Order of two Bloch levels at k = (1/2, 0, 1/2) in a body-centred orthorhombic lattice with space group Immm

A particle in the infinite continuum has H = −∇² + V, with

V = 0.5 C₁ − 0.4 C₂
C₁ = cos x cos y
C₂ = cos x cos z

The coordinates are the phases bᵢ·r of the conventional cell's reciprocal basis, so ∇² = ∂x² + 1.5∂y² + 2∂z², with energies in units of ħ²b₁²/2m. Reciprocal vectors G = (h, j, l) have integer entries with h + j + l even, and |G|² = h² + 1.5j² + 2l².

At Bloch vector k = (1/2, 0, 1/2), sector A is even under (x, y, z) → (x, −y, z), and odd under (−x, −y, −z). Sector B is even under (x, −y, z) and (−x, −y, −z). Bound their lowest levels, E_A and E_B, and Δ = E_B − E_A.

Bounds are rounded outwards (lower ones down, upper ones up). Percentages, and bounds on Δ for this V, come from the printed numbers.

Term by term, V ≥ v = −(0.5×1 + 0.4×1) = −0.9.

Sector A has symmetrized waves of kinetic energy 0.75, 2.25, 2.75, …, of which ten are needed.

function | kinetic energy t | mean square
f₁ = sin(x/2 + z/2) | 0.75 | 1/2
f₂ = sin(x/2 − z/2) cos y | 2.25 | 1/4
f₃ = sin(3x/2 − z/2) | 2.75 | 1/2
f₄ = sin(3x/2 + z/2) cos y | 4.25 | 1/4
f₅ = sin(x/2 − 3z/2) | 4.75 | 1/2
f₆ = sin(x/2 + 3z/2) cos y | 6.25 | 1/4
f₇ = sin(3x/2 + 3z/2) | 6.75 | 1/2
f₈ = sin(x/2 + z/2) cos 2y | 6.75 | 1/4
f₉ = sin(3x/2 − 3z/2) cos y | 8.25 | 1/4
f₁₀ = sin(3x/2 − z/2) cos 2y | 8.75 | 1/4

C₁f₁ = −(1/2) f₂ + (1/2) f₄
C₂f₁ = −(1/4) f₁ + (1/4) f₃ − (1/4) f₅ + (1/4) f₇
Vf₁ = 0.1 f₁ − 0.25 f₂ − 0.1 f₃ + 0.25 f₄ + 0.1 f₅ − 0.1 f₇
C₁f₂ = −(1/4) f₁ + (1/4) f₃ − (1/4) f₈ + (1/4) f₁₀
C₂f₂ = −(1/4) f₂ + (1/4) f₄ − (1/4) f₆ + (1/4) f₉
Vf₂ = −0.125 f₁ + 0.1 f₂ + 0.125 f₃ − 0.1 f₄ + 0.1 f₆ − 0.125 f₈ − 0.1 f₉ + 0.125 f₁₀

So f₁ has energy θ = 0.75 + 0.1 = 0.85, and squared couplings (after normalization) w₂ = 0.25²/2 = 0.03125, w₃ = 0.1² = 0.01, w₄ = 0.25²/2 = 0.03125, w₅ = 0.1² = 0.01 and w₇ = 0.1² = 0.01. Orthogonal to f₁ and f₂, H ≥ t + v ≥ 2.75 − 0.9 = 1.85. So E = 0.8072 is a lower bound if the Schur complement of H − E on f₁ and f₂ is nonnegative. Each other function lowers that by at most the product of its couplings over t + v − E, which leaves 1/2 × [[a, b], [b, c]], with
a = 0.0428 − 0.01/1.0428 − 0.03125/2.5428 − 0.01/3.0428 − 0.01/5.0428 ≥ 0.01565
c = 0.7714 − 0.015625/1.0428 − 0.005/2.5428 − 0.005/4.5428 − 0.0078125/5.0428 − 0.005/6.5428 − 0.0078125/7.0428 ≥ 0.74992
|b| = |−0.125 + 0.0125/1.0428 + 0.0125/2.5428| ≤ 0.1081
As a > 0 and ac ≥ b², E_A ≥ 0.8072. From above, f₁ + u f₂ has energy (0.85 − 0.25 u + 1.175 u²)/(1 + 0.5 u²), and u = 0.16 gives E_A ≤ 0.8295.

Sector B starts at t = 0.75, 2.25, 2.75, …, of which ten are needed.

function | t | mean square
g₁ = cos(x/2 + z/2) | 0.75 | 1/2
g₂ = cos(x/2 − z/2) cos y | 2.25 | 1/4
g₃ = cos(3x/2 − z/2) | 2.75 | 1/2
g₄ = cos(3x/2 + z/2) cos y | 4.25 | 1/4
g₅ = cos(x/2 − 3z/2) | 4.75 | 1/2
g₆ = cos(x/2 + 3z/2) cos y | 6.25 | 1/4
g₇ = cos(3x/2 + 3z/2) | 6.75 | 1/2
g₈ = cos(x/2 + z/2) cos 2y | 6.75 | 1/4
g₉ = cos(3x/2 − 3z/2) cos y | 8.25 | 1/4
g₁₀ = cos(3x/2 − z/2) cos 2y | 8.75 | 1/4

C₁g₁ = (1/2) g₂ + (1/2) g₄
C₂g₁ = (1/4) g₁ + (1/4) g₃ + (1/4) g₅ + (1/4) g₇
Vg₁ = −0.1 g₁ + 0.25 g₂ − 0.1 g₃ + 0.25 g₄ − 0.1 g₅ − 0.1 g₇
C₁g₂ = (1/4) g₁ + (1/4) g₃ + (1/4) g₈ + (1/4) g₁₀
C₂g₂ = (1/4) g₂ + (1/4) g₄ + (1/4) g₆ + (1/4) g₉
Vg₂ = 0.125 g₁ − 0.1 g₂ + 0.125 g₃ − 0.1 g₄ − 0.1 g₆ + 0.125 g₈ − 0.1 g₉ + 0.125 g₁₀

Here θ = 0.75 − 0.1 = 0.65, and w₂ = 0.25²/2 = 0.03125, w₃ = 0.1² = 0.01, w₄ = 0.25²/2 = 0.03125, w₅ = 0.1² = 0.01 and w₇ = 0.1² = 0.01. Keeping g₁ and g₂, with E = 0.5999 below 2.75 − 0.9:
a = 0.0501 − 0.01/1.2501 − 0.03125/2.7501 − 0.01/3.2501 − 0.01/5.2501 ≥ 0.02575
c = 0.77505 − 0.015625/1.2501 − 0.005/2.7501 − 0.005/4.7501 − 0.0078125/5.2501 − 0.005/6.7501 − 0.0078125/7.2501 ≥ 0.75637
|b| = |0.125 + 0.0125/1.2501 + 0.0125/2.7501| ≤ 0.13955
As a > 0 and ac ≥ b², E_B ≥ 0.5999. From above, g₁ + u g₂ has energy (0.65 + 0.25 u + 1.075 u²)/(1 + 0.5 u²), and u = −0.16 gives E_B ≤ 0.6295.

So far −0.2296 ≤ Δ ≤ −0.1777, which already puts B lower. Now let P project on a sector's n functions of least kinetic energy, listed above or not. Ritz's upper bound ignores the rest. Schur's lower bound keeps the couplings to them, but lowers V to −0.9 among them. Aronszajn's lowers W = V + 0.9 ≥ 0 to WP(PWP)⁻¹PW, and also bounds the second level, which Temple's inequality needs.

sector | n | Ritz (upper) | Schur | Aronszajn | Temple | (upper − best lower)/splitting | time
A | 1 | 0.850 | 0.769 | 0.775 | 0.689 | 36% | 3 ms
A | 3 | 0.827 | 0.810 | 0.810 | 0.793 | 8.3% | 5 ms
A | 9 | 0.814116 | 0.814021 | 0.814022 | 0.813651 | 0.046% | 4 ms
A | 22 | 0.81403471 | 0.81403402 | 0.81403402 | 0.81402805 | 0.00034% | 5 ms
B | 1 | 0.650 | 0.584 | 0.589 | 0.530 | 30% | 3 ms
B | 3 | 0.623 | 0.604 | 0.605 | 0.584 | 8.8% | 3 ms
B | 9 | 0.60853 | 0.60839 | 0.60839 | 0.60789 | 0.068% | 4 ms
B | 22 | 0.60840752 | 0.60840675 | 0.60840676 | 0.60840027 | 0.00037% | 6 ms

Hence −0.20562795 ≤ Δ ≤ −0.20562650, and B is lower. Among all the levels at this k (uncertified), E_A is band 2 and E_B is band 1.

First-order perturbation theory gives Δ = −0.2. Second order gives 0.85 − 0.03125/1.5 − 0.01/2 − 0.03125/3.5 − 0.01/4 − 0.01/6 ≈ 0.8111 for A, which is provably too low, by about 1.4% of |Δ|. For B it gives 0.65 − 0.03125/1.5 − 0.01/2 − 0.03125/3.5 − 0.01/4 − 0.01/6 ≈ 0.6111, which is provably too high, by about 1.3% of |Δ|.

With λV in place of V, second order predicts Δ ≈ −0.2 λ.

λ | predicted | certified Δ
−1 | 0.200 | [0.205, 0.206]
0.25 | −0.0500 | [−0.0501, −0.0500]
0.5 | −0.100 | [−0.101, −0.100]
1 | −0.200 | [−0.206, −0.205]
2 | −0.400 | [−0.441, −0.440]
4 | −0.800 | [−1.02, −1.01]